Beyond T2 with three-electron density matrices: cyanodiacetylene (C₅HN) with C3–C4 at 1.8 Å, (8e, 8o)

The model geometry is linear, with these bond lengths in Å: C1–C2 1.21; C2–C3 1.35; C3–C4 1.22; C4–C5 1.36; C5–N 1.15; C1–H 1.05. From there C3–C4 is set to 1.8 Å, the pieces moving rigidly. H is the Coulomb Hamiltonian of 8 electrons in the 8 natural orbitals of a ¹A₁ CASSCF/6-31G solution, with 15 inner orbitals (11 a₁, 2 b₁, 2 b₂) kept full. This finite model is defined by its integrals in double precision, and its lower bounds say nothing about the continuum.

Orbitals (C2v labels; main atomic weights):
1 (a₁): σ(C2–C3); C2 2p 35%, C3 2s 27%, C3 2p 22%
2 (a₁): σ(C3–C4); C3/C4 2s 48%, C4 2p 26%
3 (b₁), 4 (b₂): π(C3–C4); C4 2p 48%, C3 2p 44%
5 (b₁), 6 (b₂): π*(C3–C4); C3 2p 46%, C4 2p 43%
7 (a₁): σ*(C3–C4); C3 2s 31%, C4 2s 30%, C3 2p 17%
8 (a₁): σ*(C2–C3); C3 2p 32%, C2 2s 30%, C2 2p 19%

The determinant Φ with occupations |22220000⟩ lies at −243.8071 hartree. E is H's lowest singlet eigenvalue, in millihartree (mEh) from there, and −E will be called the correlation energy. How much of the gap that the two-electron conditions leave do the four three-electron conditions close, and which of them matter?

Energy bounds are rounded outwards (lower ones down, upper ones up). The gaps and percentages that follow come from the printed numbers, except the last sentence's shares, which are rounded to add up to 100%.

⟨H⟩ is linear in the one- and two-electron density matrices (the moments), so its minimum under conditions that every state obeys is a lower bound, here certified in interval arithmetic. The minimizing moments are called the optimum. With annihilators a, occupations n = a†a and their total N, ⟨B†B⟩ ≥ 0 for any linear combination B of monomials aa (D), a†a† (Q) or a†a (G). For aaa (T1) or a†aa (T2), the three-electron terms cancel in ⟨B†B + BB†⟩ ≥ 0. The moments are spin-invariant, and obey the sum rules ⟨X(N − 8)⟩ = ⟨XS_z⟩ = 0 for X = 1 or a†a.

Full CI (492 ¹A₁ functions) gives a state Ψ with the leading weights |22220000⟩ 0.696, |22022000⟩ 0.067, |22200200⟩ 0.067, |22111100⟩ 0.059, |21121010⟩ 0.024, |21210110⟩ 0.024. Ψ proves E ≤ −235.238 and is numerically exact, so a lower bound's gap to that is its own slack. With two-electron moments alone:
conditions | E ≥ | gap | gap over −E | seconds
DQG | −258.2 | 22.962 | 9.8% | 0.2
DQG+T1 | −246.82 | 11.582 | 4.9% | 0.4
DQG+T1+T2 | −238.86 | 3.622 | 1.5% | 2.1

T1 and T2 each ask only that a sum of two squares be positive. With three-electron moments as further unknowns, each square can be held positive alone: ⟨B†B⟩ ≥ 0 for B of type aaa (D3) and a†a†a† (Q3), which add up to T1, and a†aa (E3) and a†a†a (F3), which add up to T2. The sum rules, now also with X = a†a†aa, tie the 56 electron triples to the 28 pairs. The unknowns grow from 352 to 4,488, and the new conditions are matrices of these sizes, by spatial symmetry.
operators | a₁ | a₂ | b₁ | b₂
D3, Q3, spin 1/2 | 52 | 32 | 42 | 42
D3, Q3, spin 3/2 | 12 | 16 | 14 | 14
E3, F3, spin 1/2 | 160 | 96 | 128 | 128
E3, F3, spin 3/2 | 64 | 48 | 56 | 56

Each line below adds some of them to DQG+T1+T2. An eigenvalue is the least value of a condition's mean square over B with coefficients of norm 1, and the last column has those below −10⁻⁵ of the conditions left out, at the optimum found. That optimum is uncertified. Its three-electron moments do not enter ⟨H⟩ and need not be unique, so one violated inequality can sometimes be mended at no cost, even where the whole condition cannot.
added | E ≥ | gap over −E | share of the DQG+T1+T2 gap closed | seconds | eigenvalues
D3 and Q3 | −238.86 | 1.5% | 0% | 58 | E3 −0.020, F3 −0.020
E3 | −236.453 | 0.52% | 66% | 51 | D3 −0.00008, Q3 −0.0010, F3 −0.0019
F3 | −236.305 | 0.45% | 71% | 54 | D3 −0.0014, Q3 −0.00014, E3 −0.0022
E3 and F3 | −235.929 | 0.29% | 81% | 65 | D3 −0.00004, Q3 −0.00007
all four | −235.927 | 0.29% | 81% | 63 | –

With D3 and Q3, the optimum violates F3, for example on orbitals 2 [σ(C3–C4)], 3 [π(C3–C4)] and 5 [π*(C3–C4)]. Take B₁ = a†₂↑a†₅↑a₃↓ and B₂ = a†₂↑a†₃↑a₅↓.
rounded mean of | Ψ | optimum
B₁†B₁ = (1−n₂↑)n₃↓(1−n₅↑) = n₃↓ − n₂↑n₃↓ − n₃↓n₅↑ + n₂↑n₃↓n₅↑ | 0.0270 | 0.0289
B₂†B₂ = (1−n₂↑)(1−n₃↑)n₅↓ | 0.0074 | 0.0031
B₁†B₂ = −(1−n₂↑)a†₃↑a†₃↓a₅↓a₅↑ | 0.0132 | 0.0112
In the last column the cross term's size exceeds the Cauchy–Schwarz limit √(0.0289×0.0031) = 0.0095. For B = B₁ − 2B₂, ⟨B†B⟩ = 0.0289 + 4×0.0031 − 4×0.0112 = −0.0035, against 0.0038 in Ψ. T2 lets this pass, because the optimum's ⟨BB†⟩ is about 2.3, which makes up for it. Imposing this 2×2 block alone gains next to nothing.

With E3, the optimum violates F3, for example on orbitals 2 [σ(C3–C4)], 3, 4 [π(C3–C4)], 6 [π*(C3–C4)] and 7 [σ*(C3–C4)]. Take B₁ = a†₇↑a†₇↓a₃↓, B₂ = a†₆↑a†₆↓a₃↓, B₃ = a†₄↑a†₄↓a₃↓ and B₄ = a†₂↑a†₂↓a₃↓.
rounded mean of | Ψ | optimum
B₁†B₁ = n₃↓(1−n₇↑)(1−n₇↓) = n₃↓ − n₃↓n₇↑ − n₃↓n₇↓ + n₃↓n₇↑n₇↓ | 0.79840 | 0.79650
B₂†B₂ = n₃↓(1−n₆↑)(1−n₆↓) | 0.72686 | 0.72468
B₃†B₃ = n₃↓(1−n₄↑)(1−n₄↓) | 0.07543 | 0.07535
B₄†B₄ = (1−n₂↑)(1−n₂↓)n₃↓ | 0.01511 | 0.01502
B₁†B₂ = n₃↓a†₆↑a†₆↓a₇↓a₇↑ | 0.01327 | 0.01345
B₁†B₃ = n₃↓a†₄↑a†₄↓a₇↓a₇↑ | −0.03868 | −0.03914
B₁†B₄ = n₃↓a†₂↑a†₂↓a₇↓a₇↑ | −0.10578 | −0.10633
B₂†B₃ = n₃↓a†₄↑a†₄↓a₆↓a₆↑ | −0.22888 | −0.22864
B₂†B₄ = n₃↓a†₂↑a†₂↓a₆↓a₆↑ | −0.01369 | −0.01333
B₃†B₄ = n₃↓a†₂↑a†₂↓a₄↓a₄↑ | 0.00842 | 0.00767
For B = 3B₁ + 4B₂ + 12B₃ + 18B₄, the last column gives ⟨B†B⟩ = 9×0.79650 + 16×0.72468 + 144×0.07535 + 324×0.01502 + 24×0.01345 − 72×0.03914 − 108×0.10633 − 96×0.22864 − 144×0.01333 + 432×0.00767 = −0.05418, against 0.37580 in Ψ. T2 lets this pass, because the optimum's ⟨BB†⟩ is about 45, which makes up for it. Imposing this 4×4 block alone gains next to nothing.

The optima can be compared with Ψ. In this selection, n with no arrow counts both spins, and S is an orbital's spin.
rounded mean of | Ψ | all four | DQG+T1+T2 | DQG
n₁ | 1.986 | 1.986 | 1.985 | 1.980
n₂ | 1.898 | 1.897 | 1.895 | 1.893
n₃, n₄ | 1.714 | 1.714 | 1.711 | 1.715
n₅, n₆ | 0.282 | 0.282 | 0.284 | 0.277
n₇ | 0.112 | 0.114 | 0.117 | 0.124
n₈ | 0.012 | 0.012 | 0.012 | 0.018
a†₅↑a†₅↓a₃↓a₃↑ | −0.270 | −0.270 | −0.268 | −0.263
a†₇↑a†₇↓a₂↓a₂↑ | −0.129 | −0.130 | −0.129 | −0.136
a†₈↑a†₈↓a₁↓a₁↑ | −0.057 | −0.058 | −0.058 | −0.073
S₃·S₄ | −0.046 | −0.046 | −0.050 | −0.044
S₂·S₃ | −0.023 | −0.023 | −0.023 | −0.027

So −235.927 ≤ E ≤ −235.238. The three-electron conditions divide the gap by about 3.622/0.689 = 5.3, for 30 times the run time. What is left is the sum of the certificate's squares in Ψ. In the one found, before rounding, E3 holds 49%, F3 holds 48% and the others 3%.